Two proposed lower bounds for 5 electrons (3 up, 2 down) in a 2D trap

In the 2D continuum and in oscillator units, 5 electrons (3 up, 2 down) have H = Σ (pᵢ² + rᵢ²)/2 + Σ 3/(2rᵢⱼ), with ten pairs. E is the lowest energy.
Test these claims.
(a) Use 1/r ≥ 3/(2·2.4) − r²/(2·2.4³). Each electron's 4 partners reduce its spring constant by 6/2.4³, and the terms rᵢ·rⱼ average to zero, so E ≥ 8·√(1 − 6/2.4³) + 22.5/2.4.
(b) The oscillator shells give at least 8, and by convexity the classical potential energy is at least 22.5/7.5^(1/3), so E ≥ 8 + 22.5/7.5^(1/3).

Final and intermediate bounds are rounded outwards (lower ones down, upper ones up) unless marked otherwise, with their coefficients rounded in the safe direction. The gap comes from the printed bounds.

1. A determinant. Fill the unit oscillator's orbitals, labelled by right and left circular quanta: (0,0) (1,0) (0,1) for spin up; (0,0) (1,0) for spin down. The pair distribution follows from the form factors ⟨a|e^(ik·r)|b⟩, quoted without e^(−x/2), where x = k²/2. Each mode contributes the Laguerre polynomial Lₙ(y) on the diagonal, and the squared modulus (m!/n!)y^(n−m)[Lₘ^(n−m)(y)]² between m < n quanta, with y = x/2. The squared form factors between different orbitals are x/2 for (0,0)(1,0), (0,0)(0,1); x²/4 for (1,0)(0,1).
The diagonal form factors sum to 5 − 3x/2, whose square is 25 − 15x + 9x²/4.
Exchange removes the sum of all squared moduli, 3 + x² (spin up) and 2 + x²/4 (spin down).
Halving the rest, Σ⟨e^(ik·rᵢⱼ)⟩ = (10 − 15x/2 + x²/2)e^(−x). By Fourier transformation, xʲe^(−x) adds to ⟨rˢ⟩ the Gaussian's value times (−s/2)(1 − s/2)…(j − 1 − s/2).
In Σ⟨1/rᵢⱼ⟩ the powers of x count as 1, 1/2, 3/4 times √(π/2), which gives (10 − 15/4 + 3/8)·√(π/2) ≤ 8.3033.
No particle can lose a quantum, so the centre of mass is in its ground state, and the relative motion has the oscillator energy 3 + 4 = 7, half of it kinetic.

2. The upper bound. Stretching only the relative coordinates by t gives ⟨H⟩ ≤ 1 + 7/(2t²) + 7t²/2 + 12.455/t. At t = 1.36, E ≤ 18.524.

3. A bound that holds. 1/r is convex in r², so 1/r ≥ 3/(2d) − r²/(2d³) for any d > 0, which leaves a solvable oscillator. The sum of rᵢⱼ² is the particle number times the sum of squared distances from the centre of mass, so only the relative modes soften, to a frequency Ω. Here Ω² = 1 − 7.5/d³ and the constant is 22.5/d. Filling shells, the relative modes give at least 7Ω. At and near the optimized d:
d = 2.1: Ω = √(1 − 7.5/2.1³) ≥ 0.4360 and E ≥ 1 + 7·0.4360 + 22.5/2.1 ≥ 14.766
d = 2.34: Ω = √(1 − 7.5/2.34³) ≥ 0.6439 and E ≥ 1 + 7·0.6439 + 22.5/2.34 ≥ 15.122
d = 2.9: Ω = √(1 − 7.5/2.9³) ≥ 0.8321 and E ≥ 1 + 7·0.8321 + 22.5/2.9 ≥ 14.583

4. The claims.
(a) comes to about 15.393, which the bounds here don't decide. The argument fails. Σ rᵢ·rⱼ over pairs can be as low as −Σ rᵢ²/2, which replaces 4 by 5 for the relative modes.
(b) comes to 19.494 (rounded down), and is false: the trial state lies at least 0.97 below it. Both numbers use the whole trap.

Result: 15.122 ≤ E ≤ 18.524. The gap is 32.3% of the trial energy's rise above the free level, 18.524 − 8 = 10.524.